Ground-state bootstrap of a soft mode with three components

On the whole of ℝ³, with ħ = 1, H = ½(p_x² + p_y² + p_z²) + V and
  V = (x² + y² + z²) + 0.25(x² + y² + z²)² − 0.5(x²y² + x²z² + y²z²) + 2xyz.
Bound the ground energy E₀ on both sides.

Bounds, including derived ones, are rounded outwards (lower ones down, upper ones up). Widths and growth factors come from the printed numbers, and keep two significant digits.

Expanded, V = 0.25x⁴ + 0.25y⁴ + 0.25z⁴ + 2xyz + x² + y² + z². The ground state is invariant under (y, z) → (−y, −z), (x, z) → (−x, −z), (y, z) → (z, y) and (x, y) → (y, x). The partial derivatives of V are
  V_x = x³ + 2yz + 2x
  V_y = y³ + 2xz + 2y
  V_z = z³ + 2xy + 2z
Stationarity, ⟨[H, O]⟩ = 0, gives
  O = xp_x: ⟨p_x²⟩ = ⟨x⁴⟩ + 2⟨xyz⟩ + 2⟨x²⟩
So E₀ = ⟨ε⟩, with ε = 0.75x⁴ + 0.75y⁴ + 0.75z⁴ + 5xyz + 2x² + 2y² + 2z².

Every state has ⟨O†O⟩ ≥ 0, and the ground state also has ⟨O†[H, O]⟩ ≥ 0, as O cannot lower its energy. For O = ∂_x + W, with a polynomial W, these are ⟨P⟩ ≥ 0 and ⟨N⟩ ≥ 0, where
  P = xV_x + W² − W_x, N = ½V_xx − 2WV_x + 0.5|∇W|², and likewise in the other variables.

From below:
  O = ∂_x + 1.5x + 0.45yz: P₁ = x⁴ + 0.2025y²z² + 3.35xyz + 4.25x² − 1.5
  O = ∂_y + 1.5y + 0.45xz: P₂ = 0.2025x²z² + y⁴ + 3.35xyz + 4.25y² − 1.5
  O = ∂_z + 1.5z + 0.45xy: P₃ = 0.2025x²y² + z⁴ + 3.35xyz + 4.25z² − 1.5
  ε − 0.5P₁ − 0.5P₂ − 0.5P₃ = 0.25x⁴ − 0.10125x²y² − 0.10125x²z² + 0.25y⁴ − 0.10125y²z² + 0.25z⁴ − 0.025xyz − 0.125x² − 0.125y² − 0.125z² + 2.25
This equals 2.16 + Σ vᵀGv, where the positive pivots of G's Gaussian elimination show that it is a sum of squares:
  v = (z², y², x², 1), G = [0.25, −0.050625, −0.050625, −0.067; −0.050625, 0.25, −0.060625, −0.0625; −0.050625, −0.060625, 0.25, −0.0625; −0.067, −0.0625, −0.0625, 0.09], pivots ≈ 0.25, 0.24, 0.22, 0.0035
  v = (xy, z), G = [0.02, −0.0125; −0.0125, 0.009], pivots ≈ 0.020, 0.0012
Hence E₀ ≥ 2.16.

From above:
  O = ∂_x + 2.3x: N₄ = −4.6x⁴ − 9.2xyz − 7.7x² + 3.645
  O = ∂_y + 2.3y: N₅ = −4.6y⁴ − 9.2xyz − 7.7y² + 3.645
  O = ∂_z + 2.3z: N₆ = −4.6z⁴ − 9.2xyz − 7.7z² + 3.645
  −ε − 0.3N₄ − 0.3N₅ − 0.3N₆ = 0.63x⁴ + 0.63y⁴ + 0.63z⁴ + 3.28xyz + 0.31x² + 0.31y² + 0.31z² − 3.2805
This equals −3.8 + Σ vᵀGv:
  v = (z², y², x², 1), G = [0.63, 0, −0.3815, −0.2875; 0, 0.63, −0.3815, −0.2875; −0.3815, −0.3815, 0.63, 0.155; −0.2875, −0.2875, 0.155, 0.5195], pivots ≈ 0.63, 0.63, 0.17, 0.035
  v = (xz, y), G = [0.763, 0.82; 0.82, 0.885], pivots ≈ 0.76, 0.0037
  v = (xy, z), G = [0.763, 0.82; 0.82, 0.885], pivots ≈ 0.76, 0.0037
Hence E₀ ≤ 3.8.

Give weight 1 to x, y and z and weight 2 to each momentum. Both conditions, for all O up to a total weight, and stationarity, for products of two such O, form a semidefinite program in the moments. Its least and greatest ⟨H⟩ bound E₀, and its duals are checked exactly. The width between the bounds is relative to the zero-point energy, E₀ − min V ≈ 2.33.

constraints | free moments | lower | upper | width | seconds
⟨V⟩ with position moments only | 4 | −0.0001 | none | — | 0.02
weight 2, without ⟨O†[H, O]⟩ ≥ 0 | 4 | 2.17 | none | — | 0.03
weight 2 (13 operators) | 5 | 2.17 | 3.29 | 0.48 | 0.05
weight 3 (32 operators) | 12 | 2.3241 | 2.343 | 0.0081 | 0.1
weight 4 (71 operators) | 21 | 2.325503 | 2.325603 | 4.3×10⁻⁵ | 0.3
weight 5 (140 operators) | 38 | 2.32551638 | 2.32551648 | 4.3×10⁻⁸ | 1

Trial states give E₀ ≤ 2.348 (Hartree product) and E₀ ≤ 2.32551641 (24 oscillator states a variable). The bootstrap's upper bound passes the first at weight 3.

With constraints left out at weight 4, each bound's distance from the opposite end of the best interval, [2.32551638, 2.32551641], grows by the factor in brackets:

restriction | lower | upper
momenta appear in no product | 2.3208 (×350) | 2.91 (×6700)
no product of two momenta | 2.325478 (×2.9) | 2.325616 (×1.2)
no O above weight 2 mixes three variables | 2.325496 (×1.5) | 2.325611 (×1.1)
⟨O†O⟩ only without momenta | 2.19 (×10000) | 2.341 (×180)
⟨O†O⟩ only to weight 3 | 2.32508 (×33) | 2.3279 (×28)

The same constraints bound other means. The further columns are uncertified.

mean of | certified at weight 4 | a loose optimum at weight 2, without ⟨O†[H, O]⟩ ≥ 0 | Hartree product state
x² | [0.30646, 0.30657] | 0.3475 | 0.30
x²y² | [0.09788, 0.09812] | 0.12 | 0.088
x⁴ | [0.26985, 0.27014] | 0.1208 | 0.25
p_x² | [0.83456, 0.83466] | 0.74 | 0.85

The loose optimum has ⟨x⁴⟩/⟨x²⟩² = 1.00, as if |x| took a single value, while the true ratio is in [2.871, 2.877]. The variance of x is at least 0.306, so the dipole sum rule makes its polarizability at least 4 × 0.306² ≥ 0.374. The harmonic approximation min V + ½Σω, with min V ≈ 0 and ω ≈ 1.41, 1.41, 1.41, gives 2.115, which is provably too low.